Order of two Bloch levels at Γ in a tetragonal lattice with space group P4₂/nmc

A particle in the infinite continuum has H = −∇² + V, with

V = 0.5 C₁ − 0.6 C₂ − 0.5 C₃
C₁ = cos 2z
C₂ = sin x sin 2z + sin y sin 2z
C₃ = sin x sin 3z − sin y sin 3z

The coordinates are the phases bᵢ·r of the cell's reciprocal basis, so ∇² = ∂x² + ∂y² + 0.25∂z², with energies in units of ħ²b₁²/2m. Reciprocal vectors G = (h, j, l) have integer entries, and |G|² = h² + j² + 0.25l².

At Bloch vector k = (0, 0, 0), sector A is even under (x, y, z) → (−x + π, y, z) and (x + π, y + π, −z), and odd under (y, x, z + π). Sector B is even under (−x + π, y, z), and odd under (−y + π, −x + π, z + π) and (x + π, y + π, −z). Bound their lowest levels, E_A and E_B, and Δ = E_B − E_A.

Bounds are rounded outwards (lower ones down, upper ones up), and each term in a sum's upper bound is rounded up. Percentages, and bounds on Δ for this V, come from the printed numbers.

Term by term V ≥ −(0.5×1 + 0.6×2 + 0.5×2) = −2.7, and subdividing the cell proves V ≥ v = −1.51.

Sector A has symmetrized waves of kinetic energy 0.25, 1.25, 2, …, of which six are needed.

function | kinetic energy t | mean square
f₁ = cos z | 0.25 | 1/2
f₂ = sin x sin z + sin y sin z | 1.25 | 1/2
f₃ = sin x sin 2z − sin y sin 2z | 2 | 1/2
f₄ = cos 3z | 2.25 | 1/2
f₅ = sin x sin 3z + sin y sin 3z | 3.25 | 1/2
f₆ = sin x sin 4z − sin y sin 4z | 5 | 1/2

C₁f₁ = (1/2) f₁ + (1/2) f₄
C₂f₁ = (1/2) f₂ + (1/2) f₅
C₃f₁ = (1/2) f₃ + (1/2) f₆
Vf₁ = 0.25 f₁ − 0.3 f₂ − 0.25 f₃ + 0.25 f₄ − 0.3 f₅ − 0.25 f₆

So f₁ has energy θ = 0.25 + 0.25 = 0.5, and squared couplings (after normalization) w₂ = 0.3² = 0.09, w₃ = 0.25² = 0.0625, w₄ = 0.25² = 0.0625, w₅ = 0.3² = 0.09 and w₆ = 0.25² = 0.0625. W = V − v is nonnegative with mean 1.76 in f₁, so Cauchy–Schwarz gives W ≥ |Wf₁⟩⟨Wf₁|/⟨f₁, Wf₁⟩ (Aronszajn). This rank-one term lifts the lowest level of −∇² + v from −1.26 to at least E, for any E between that and the next level, −0.26, at which Σ w/(t + v − E) ≤ 1.76²/(E + 1.26) − 1.76. At E = −0.33 the left side is 0.09/0.07 + 0.0625/0.82 + 0.0625/1.07 + 0.09/2.07 + 0.0625/3.82 ≤ 1.286 + 0.077 + 0.059 + 0.044 + 0.017 = 1.483 and the right is at least 1.57, so E_A ≥ −0.33. V averages −0.25 in f₂, so f₁ + u f₂ has energy (0.5 − 0.6 u + u²)/(1 + u²), and u = 0.47 gives E_A ≤ 0.36.

Sector B starts at t = 0.25, 1, 1.25, …, of which six are needed.

function | t | mean square
g₁ = sin z | 0.25 | 1/2
g₂ = sin x cos z + sin y cos z | 1.25 | 1/2
g₃ = sin x cos 2z − sin y cos 2z | 2 | 1/2
g₄ = sin 3z | 2.25 | 1/2
g₅ = sin x cos 3z + sin y cos 3z | 3.25 | 1/2
g₆ = sin x cos 4z − sin y cos 4z | 5 | 1/2

C₁g₁ = −(1/2) g₁ + (1/2) g₄
C₂g₁ = (1/2) g₂ − (1/2) g₅
C₃g₁ = (1/2) g₃ − (1/2) g₆
Vg₁ = −0.25 g₁ − 0.3 g₂ − 0.25 g₃ + 0.25 g₄ + 0.3 g₅ + 0.25 g₆

Here θ = 0.25 − 0.25 = 0, and w₂ = 0.3² = 0.09, w₃ = 0.25² = 0.0625, w₄ = 0.25² = 0.0625, w₅ = 0.3² = 0.09 and w₆ = 0.25² = 0.0625. Now W has mean 1.26, and E = −0.52 lies between −1.26 and −0.51. The sum is 0.09/0.26 + 0.0625/1.01 + 0.0625/1.26 + 0.09/2.26 + 0.0625/4.01 ≤ 0.347 + 0.062 + 0.050 + 0.040 + 0.016 = 0.515, against 1.26²/0.74 − 1.26 ≥ 0.885, so E_B ≥ −0.52. V averages 0.25 in g₂, so g₁ + u g₂ has energy (−0.6 u + 1.5 u²)/(1 + u²), and u = 0.19 gives E_B ≤ −0.05.

So far −0.88 ≤ Δ ≤ 0.28, which leaves the order open. Now let P project on a sector's n functions of least kinetic energy, listed above or not. Ritz's upper bound ignores the rest. Schur's lower bound keeps the couplings to them, but lowers V to −1.51 among them. Aronszajn's lowers W = V + 1.51 ≥ 0 to WP(PWP)⁻¹PW, and also bounds the second level, which Temple's inequality needs.

sector | n | Ritz (upper) | Schur | Aronszajn | Temple | (upper − best lower)/splitting | time
A | 1 | 0.50 | −0.39 | −0.33 | no bound | 211% | 5 ms
A | 3 | 0.33 | 0.07 | 0.12 | −0.47 | 53% | 5 ms
A | 7 | 0.253 | 0.227 | 0.228 | 0.139 | 6.3% | 5 ms
A | 17 | 0.2362 | 0.2348 | 0.2349 | 0.2237 | 0.33% | 6 ms
A | 40 | 0.235128 | 0.235113 | 0.235113 | 0.234873 | 0.0038% | 8 ms
A | 93 | 0.23511452 | 0.23511450 | 0.23511450 | 0.23511441 | 5.1×10⁻⁶% | 17 ms
B | 1 | 0.00 | −0.52 | −0.52 | no bound | 132% | 4 ms
B | 3 | −0.05 | −0.29 | −0.24 | −0.64 | 48% | 5 ms
B | 7 | −0.141 | −0.166 | −0.164 | −0.243 | 5.8% | 5 ms
B | 16 | −0.1575 | −0.1591 | −0.1591 | −0.1693 | 0.41% | 5 ms
B | 37 | −0.158768 | −0.158797 | −0.158797 | −0.159178 | 0.0074% | 7 ms
B | 82 | −0.15879386 | −0.15879391 | −0.15879391 | −0.15879489 | 1.3×10⁻⁵% | 15 ms

Hence −0.39390843 ≤ Δ ≤ −0.39390836, and B is lower. Among all the levels at this k (uncertified), E_A is band 3 and E_B is band 2.

First-order perturbation theory gives Δ = −0.5. Second order gives 0.5 − 0.09/1 − 0.0625/1.75 − 0.0625/2 − 0.09/3 − 0.0625/4.75 ≈ 0.300 for A, which is provably too high, by about 16% of |Δ|. For B it gives 0 − 0.09/1 − 0.0625/1.75 − 0.0625/2 − 0.09/3 − 0.0625/4.75 ≈ −0.200, which is provably too low, by about 10% of |Δ|.

With λV in place of V, second order predicts Δ ≈ −0.5 λ.

λ | predicted | certified Δ
−1 | 0.500 | [0.373, 0.374]
0.25 | −0.125 | [−0.124, −0.123]
0.5 | −0.250 | [−0.236, −0.235]
1 | −0.500 | [−0.394, −0.393]
2 | −1.00 | [−0.483, −0.482]
4 | −2.00 | [−0.528, −0.527]